The Al–H spin correlation in alane from density matrices under an energy cap

Alane, AlH₃, is trigonal planar, in the yz plane with one bond along z. It has Al–H = 1.59 Å. Ĥ is the Coulomb Hamiltonian of 6 electrons (10 more are frozen) in 7 orbitals: 3a₁′² 2e′⁴ of Hartree–Fock (RHF) in cc-pVDZ, and the 4 virtual combinations closest to the STO-3G space. Its rounded integrals define a finite-basis problem, not the continuum one. Energies are in mEh, with totals counted from E(RHF) = −243.632 Eh. The Fock levels are 3a₁′ −569 (52% on H), 2e′ −430 (70% on H), 2a₂″ 186 (100% on Al), 4a₁′ 353 (52% on Al) and 3e′ 524 (70% on Al). Percentages are uncertified weights of orbitals on sets of like atoms and, below, of vectors in excitations i → a of the RHF determinant (only the largest are listed).

ψ is the lowest of 152 ¹A₁ states (in C₂v), and A is the Al–H spin correlation, the scalar product of the valence spins on the two atoms, averaged over the 3 such bonds. Operators are projected on these states. Atomic orbitals are the valence STO-3G functions, projected on the active orbitals and Löwdin-orthogonalized. Enclose ⟨A⟩ in ψ by semidefinite programs over the 245 elements of the one- and two-electron density matrices, given the electron number N, the spin S and an upper bound U on the energy. Bounds are rounded outwards. Widths are taken from the printed bounds; other table entries, intermediate steps and diagnostics use unrounded values.

On the ¹A₁ states, verified factorizations give A₋ = −1.25 ≤ A ≤ A₊ = 0. Every state has ⟨O†O⟩ ≥ 0 for O ~ aa (D), a†a† (Q) and a†a (G), and ⟨O†O + OO†⟩ ≥ 0 for aaa (T1) and a†aa (T2). For O ~ a†a that keep its spin and spatial symmetry, the eigenstate ψ also obeys 7 Brillouin equations ⟨[Ĥ, O]⟩ = 0 (B) and, being the lowest, stability, ⟨[O†, [Ĥ, O]]⟩ ≥ 0 (St). So ⟨A⟩ lies between the extremes of A over all density matrices that pass these tests and have ⟨Ĥ⟩ ≤ U; no gap is needed. With U = −35.78, from full CI, verified dual solutions give these intervals, whose widths are in units of 0.0620, the distance from RHF's −0.3360 to the uncertified true −0.3980:
conditions | largest block | seconds | energy ≥ | ⟨A⟩ | width
D and occupations ≤ 2 | 14 | 0.40 | −1130 | [−1.41, 0.72] | 34
DQ | 14 | 0.47 | −74 | [−0.62, −0.16] | 7.4
DQG | 21 | 0.82 | −42.8 | [−0.47, −0.34] | 2.1
DQG + B | 21 | 0.93 | −42.8 | [−0.47, −0.34] | 2.1
DQG + T1 + T2 | 124 | 16 | −35.855 | [−0.405, −0.391] | 0.23
DQG + T1 + T2 + B | 124 | 15 | −35.855 | [−0.405, −0.392] | 0.21

B removes under 3% of the DQG width. It cannot raise the energy bound, since the relaxed set is closed under orbital rotations. T1 and T2 take the distance from that bound to U from 7.02 to 0.075, for which a square-root law predicts a width of 0.13×√(0.075/7.02) ≈ 0.013; it is 0.014. Keeping occupations between 0 and 2, DQG + B gives [−0.51, −0.33] without D, [−0.48, −0.34] without Q and [−0.61, −0.16] without G.

On states of this N and S, with the squares O†O sorted by O's spin, the DQG certificates read, with rounded multipliers, A + 0.47 ⪰ 0.00479(U − Ĥ) + squares, whose mean in ψ includes 36% from triplet G, 29% from singlet G and 28% from singlet D; and −0.34 − A ⪰ 0.00378(U − Ĥ) + squares, whose mean in ψ includes 28% from triplet G, 27% from singlet D and 23% from singlet G. DQG's extreme one-electron density matrices (uncertified) differ most in:
element | at the minimum | in ψ | at the maximum
2e′–3e′ | 0.038 | 0.004 | −0.040
3a₁′–4a₁′ | 0.024 | 0.021 | 0.048
3a₁′ | 1.963 | 1.982 | 1.983
3e′ (one orbital) | 0.033 | 0.014 | 0.014
The minimum has |⟨[Ĥ, O]⟩| = 47 for the rotation of 2e′ into 3e′, and a violated doublet T2 condition, led by a†(4a₁′) a(3e′) a(2e′). The maximum has |⟨[Ĥ, O]⟩| = 54 for the rotation of 2e′ into 3e′, and a violated doublet T2 condition, led by a†(2e′) a(3a₁′) a(4a₁′).

Looser caps give these intervals, beside the extremes over genuine states under the same cap:
cap U | all ¹A₁ states (uncertified) | DQG | DQG + B | DQG + B + St
none | – | [A₋, A₊] | [A₋, A₊] | [A₋, A₊]
0 (RHF) | [−0.55, −0.27] | [−0.57, −0.25] | [−0.57, −0.26] | [−0.57, −0.26]
−34.9 (CISD) | [−0.420, −0.377] | [−0.48, −0.34] | [−0.47, −0.34] | [−0.47, −0.34]
−35.78 (full CI) | [−0.4004, −0.3955] | [−0.47, −0.34] | [−0.47, −0.34] | [−0.47, −0.34]

The RHF value, −0.33603, is first excluded by DQG, and DQG + T1 + T2 + B proves that correlation in this space lowers ⟨A⟩ by 0.055 to 0.069. ⟨A⟩ is negative, as DQ is the first to prove.